Delsarte–Yudin bounds for 42 particles on the sphere S² with the soft-core repulsion 1/(1 + (r/0.8)³)

N = 42 classical particles lie on the unit sphere in ℝ³, and r is the chord between two. The energy E sums 1/(1 + (r/0.8)³) over all 861 pairs, and E₀ is its minimum. Particles may coincide.

Bounds are rounded outwards (lower ones down, upper ones up). Gaps and the slack on the trial come from the printed bounds.

Write 1/(1 + (r/0.8)³) as f(t), with t = x·y = 1 − r²/2. The zonal polynomials of S² are P₁ = t, P₂ = (3t² − 1)/2, P₃ = (5t³ − 3t)/2, P₄ = (35t⁴ − 30t² + 3)/8, P₅ = (63t⁵ − 70t³ + 15t)/8, … By the addition theorem, each structure factor S_k = 1 + (1/21) Σ_pairs P_k(t) is a sum of squares. For h = Σ c_k P_k,
E = 882 c₀ − 21 h(1) + Σ_pairs (f − h) + 21 Σ_(k≥1) c_k S_k,
so E₀ ≥ 882 c₀ − 21 h(1) if h ≤ f and c₁, c₂, … ≥ 0. Numerically f = 0.261 + 0.362 P₁ + 0.252 P₂ + 0.127 P₃ + 0.0448 P₄ + 0.00372 P₅ − 0.0111 P₆ − 0.0129 P₇ − 0.0102 P₈ + … The negative P₆ term rules out h = f.

Linear programs find h, and interval arithmetic proves h ≤ f. The dual optimum (uncertified) gives a particle w partners at each contact point t, and its first negative S_k shows the least degree worth trying next.
degree | t (w) with w ≥ 0.01 | f(t) | lower bound | next S_k ≤ −0.002 (k ≤ 30) | seconds
1 | −0.024 (41) | 0.149 | 127.9 | S₂ = −19 | 0.07
2 | −1 (10.2), 0.3 (30.8) | 0.06, 0.236 | 165.4 | S₃ = −21 | 0.06
3 | −0.589 (20.4), 0.536 (20.6) | 0.083, 0.364 | 192.9 | S₄ = −14 | 0.07
4 | −1 (4.3), −0.349 (19.8), 0.573 (15.8), 1 (1.1) | 0.06, 0.104, 0.393, 1 | 202.80 | S₅ = −9.9 | 0.05
5 | −0.932 (5.1), −0.385 (16.8), 0.471 (16.7), 1 (2.3) | 0.063, 0.1, 0.32, 1 | 203.869 | S₈ = −5.4 | 0.06
8 | −1 (2.9), −0.739 (3.3), −0.379 (15.5), 0.466 (16.9), 1 (2.4) | 0.06, 0.073, 0.101, 0.317, 1 | 203.889 | S₉ = −3.0 | 0.06
11 | −0.993 (3.6), −0.469 (14.4), −0.298 (3.4), 0.454 (17.2), 1 (2.5) | 0.06, 0.092, 0.109, 0.31, 1 | 203.901 | S₁₄ = −0.35 | 0.08
15 | −1 (2.3), −0.98 (1.3), −0.465 (14.9), −0.286 (2.8), 0.454 (17.2), 1 (2.5) | 0.06, 0.061, 0.093, 0.11, 0.31, 1 | 203.901 | – | 0.09

The best of 300 descents puts the particles on 14 sites, to within r = 0.02: 1 site holding 4, 12 sites holding 3 and 1 site holding 2. Between sites t runs from −1 to 0.679. Its S_k start 0.0010, 0.00081, 0.010, 0.019, 0.39, 8.2, 8.4, 0.18. Its verified energy gives 203.901 ≤ E₀ ≤ 204.373. Random positions average 224.65, so the correlation energy (the amount that the upper bound saves) is 20.28. Relative to the correlation energy, the gap is 377% at degree 1, 192% at 2, 57% at 3, 7.8% at 4, 2.5% at 5, 2.4% at 8, 2.3% at 11 and 2.3% at 15.

A short certificate is exactly
h = 0.25491 + 0.3479 P₁ + 0.2355 P₂ + 0.1146 P₃ + 0.0395 P₄ + 0.0075 P₅,
with h ≤ f proved on 22 subintervals. It has h(1) = 0.99991 against f(1) = 1, so E₀ ≥ 203.832. Its slack on the trial is 0.541. From unrounded values, the S_k supply 20.9% of that, including S₃ (4.5%), S₄ (2.9%) and S₅ (11.4%). The table shares out the rest, assigning the trial's pairs to the nearest local minimum of f − h.
t | P₁, P₂, P₃, P₄, P₅ | f | h | pairs | share of slack
−0.914 | −0.914, 0.753, −0.538, 0.296, −0.056 | 0.06399 | 0.06390 | 141 | 3.9%
−0.389 | −0.389, −0.273, 0.436, −0.092, −0.284 | 0.09957 | 0.09951 | 350 | 18.4%
0.471 | 0.471, −0.167, −0.445, −0.242, 0.151 | 0.31995 | 0.31995 | 327 | 56.1%
1 | 1, 1, 1, 1, 1 | 1.00000 | 0.99991 | 43 | 0.7%

The same h gives E₀ ≥ 0.127455N² − 0.499955N for every N.
N | lower | trial's sites × occupancy | upper
40 | 183.929 | 12×3 + 2×2 | 184.466
41 | 193.753 | 13×3 + 1×2 | 194.323
42 | 203.832 | 1×4 + 12×3 + 1×2 | 204.373
43 | 214.166 | 1×4 + 13×3 | 214.676
44 | 224.754 | 2×4 + 12×3 | 225.214

Must particles come close? If all pairs have r ≥ r₀, h ≤ f is only needed there, and degree 30 gives E ≥ 203.924 for r₀ = 0.02, E ≥ 204.038 for r₀ = 0.05 and E ≥ 204.423 for r₀ = 0.1. The last exceeds the upper bound, so every ground state has a pair with r < 0.1.